Bounds on the spin states of a linear trimer of e_g ions with five electrons

The cluster has six orbitals and five electrons, with model parameters in eV:
- ions A, B and C: orbitals z² and x²−y² at ε = 0, with x²−y² raised by 0.5; U = 2, J = 0.3
Each atom has Σ εᵢnᵢ + U Σ nᵢ↑nᵢ↓, plus Kanamori's (U − 5J/2)nᵢnⱼ − 2J Sᵢ·Sⱼ + J(c†ᵢ↑c†ᵢ↓cⱼ↓cⱼ↑ + h.c.) for each pair of its orbitals. The hopping −t Σσ (c†ᵢσ cⱼσ + h.c.) has t = 0.6 for A(z²)–B(z²) and B(z²)–C(z²); t = 0.15 for A(x²−y²)–B(x²−y²) and B(x²−y²)–C(x²−y²).

E(S) is this finite model's lowest energy with total spin S, measured from 3.2 eV, the rounded minimum without hopping. Which spin is lowest, and how much of the Hilbert space does a proof need?

Bounds are rounded outwards (lower ones down, upper ones up). Unless stated otherwise, differences and percentages come from the printed numbers.

Write n(s) for an atom with n electrons and spin s. The atomic multiplets used below are
- A, B and C: 0(0) at 0; 1(1/2) at 0 and 0.5; 2(1) at 1.6; 2(0) at 1.917 and 2.2; 3(1/2) at 5

Sort the states of spin S into classes by the multiplet on each atom, merging classes that differ by a symmetry of the bond pattern. If a state's parts have lengths xₖ, then ⟨H⟩ ≥ Σ fₖxₖ² − 2Σ τₖₗxₖxₗ, where fₖ is class k's atomic energy and τₖₗ, for l < k, is the norm of the hopping between two classes. So this comparison matrix's lowest eigenvalue bounds E(S) from below. H also conserves the parity of the electron count in each of {A(z²), B(z²), C(z²)} and {A(x²−y²), B(x²−y²), C(x²−y²)}, so each parity sector can have its own matrix, and E(S) is at least the least of their bounds. Numerically a lowest state lies in (odd, even) for S = 1/2 and 3/2 and (even, odd) for S = 5/2. There the matrix has 48 classes for S = 1/2, 21 classes for S = 3/2 and two classes for S = 5/2, of which the table lists the main ones.

class | A B C | f | τ to earlier rows, S = 1/2 | τ to earlier rows, S = 3/2 | τ to earlier rows, S = 5/2 | x² at the bound, S = 3/2 | true weight
1 | 2(1) 1(1/2) 2(1) | 0 | – | – | no such state | 0.260 | 0.384
2 | 2(1) 2(1) 1(1/2) | 0 | 0.184 to 1 | 0.198 to 1 | no such state | 0.306 | 0.193
3 | 2(1) 1(1/2) 2(1) | 0.5 | no such state | no such state | – | – | –
4 | 2(1) 2(1) 1(1/2) | 0.5 | no such state | no such state | 0.849 to 3 | – | –
5 | 2(0) 2(1) 1(1/2) | 0.6 | – | – | no such state | 0.010 | 0.007
6 | 2(1) 1(1/2) 2(0) | 0.6 | 0.130 to 2, 0.0750 to 5 | 0.130 to 2, 0.150 to 5 | no such state | 0.030 | 0.032
7 | 2(1) 2(0) 1(1/2) | 0.6 | 0.150 to 1, 0.0750 to 6 | 0.168 to 1, 0.0750 to 6 | no such state | 0.059 | 0.046
8 | 2(0) 2(1) 1(1/2) | 0.817 | – | – | no such state | 0.023 | 0.018
9 | 2(1) 1(1/2) 2(0) | 0.817 | 0.708 to 2, 0.409 to 7, 0.300 to 8 | 0.708 to 2, 0.409 to 7, 0.600 to 8 | no such state | 0.093 | 0.066
10 | 2(1) 2(0) 1(1/2) | 0.817 | 0.818 to 1, 0.409 to 6, 0.0107 to 9 | 0.914 to 1, 0.409 to 6, 0.0107 to 9 | no such state | 0.104 | 0.159
11 | 2(0) 2(0) 1(1/2) | 1.417 | 0.520 to 9 | no such state | no such state | – | –
12 | 1(1/2) 3(1/2) 1(1/2) | 2.3 | 0.735 to 2, 0.424 to 5, 0.424 to 7, 0.578 to 8, 0.145 to 10, 0.578 to 11 | 0.600 to 2, 0.424 to 5, 0.424 to 7, 0.578 to 8, 0.145 to 10 | no such state | 0.031 | 0.020
13 | 3(1/2) 1(1/2) 1(1/2) | 2.3 | 0.735 to 2, 0.424 to 5, 0.424 to 7 | 0.600 to 2, 0.424 to 5, 0.424 to 7 | no such state | 0.022 | 0.012
14 | 3(1/2) 0(0) 2(1) | 3.4 | 0.849 to 1, 0.424 to 6, 0.145 to 9, 0.150 to 13 | 0.949 to 1, 0.424 to 6, 0.145 to 9, 0.150 to 13 | no such state | 0.022 | 0.032
the rest | … | … | … | … | … | 0.040 | 0.031

With their entries unrounded, the whole matrices' lowest eigenvalues are at least −1.336, −1.185 and −0.349. Next, keep all states below a cut in f. Alone they give an upper bound. Keeping their coupling to the rest, whose own block is replaced by floors from its comparison matrix, gives a lower bound. For S = 3/2 the cuts keep 30, 69 and 84 of 84 states. The last row is a verified diagonalization, and the others took 0.9 s in all.

method | E(1/2) | E(3/2) | E(5/2)
classes by charge alone | ≥ −1.896 | ≥ −1.691 | ≥ −0.849
classes by multiplet | ≥ −1.336 | ≥ −1.185 | ≥ −0.349
classes by multiplet and parity | ≥ −1.336 | ≥ −1.185 | ≥ −0.349
cut at 1 eV | [−1.336, −0.631] | [−1.185, −0.709] | [−0.349, −0.348]
cut at 3 eV | [−1.048, −0.864] | [−1.035, −0.849] | [−0.349, −0.348]
cut at 6 eV | [−1.022, −1.018] | [−1.035, −1.034] | [−0.349, −0.348]
all states | [−1.0218, −1.0217] | [−1.0349, −1.0348] | [−0.3486, −0.3485]

For S = 3/2 the multiplet bound in the sector shown misses the last row's upper end by 0.1502 eV, or 15% of |E(3/2)|, which measures the gain from hopping. Making the true state's couplings between classes all negative accounts for 14% of the unrounded slack; that part is interference around loops of classes. The ground state is a quartet, and the doublet is 13.0 to 13.2 meV higher. Given its upper bound, the rows down to the cut at 6 eV already exclude the other spins shown. Comparing the bounds by multiplet and parity with each other would wrongly favour S = 1/2.

With every hopping scaled, the bound by multiplet and parity and a numerical eigenvector give these brackets.

factor | E(1/2) | E(3/2) | E(5/2) | width/|E(3/2)|
0.25 | [−0.126, −0.102] | [−0.131, −0.104] | [−0.05304, −0.05303] | 26%
0.5 | [−0.414, −0.331] | [−0.404, −0.342] | [−0.10607, −0.10606] | 18%
1.5 | [−2.460, −1.863] | [−2.093, −1.852] | [−0.77280, −0.77279] | 13%
2 | [−3.659, −2.777] | [−3.052, −2.722] | [−1.19706, −1.19705] | 12%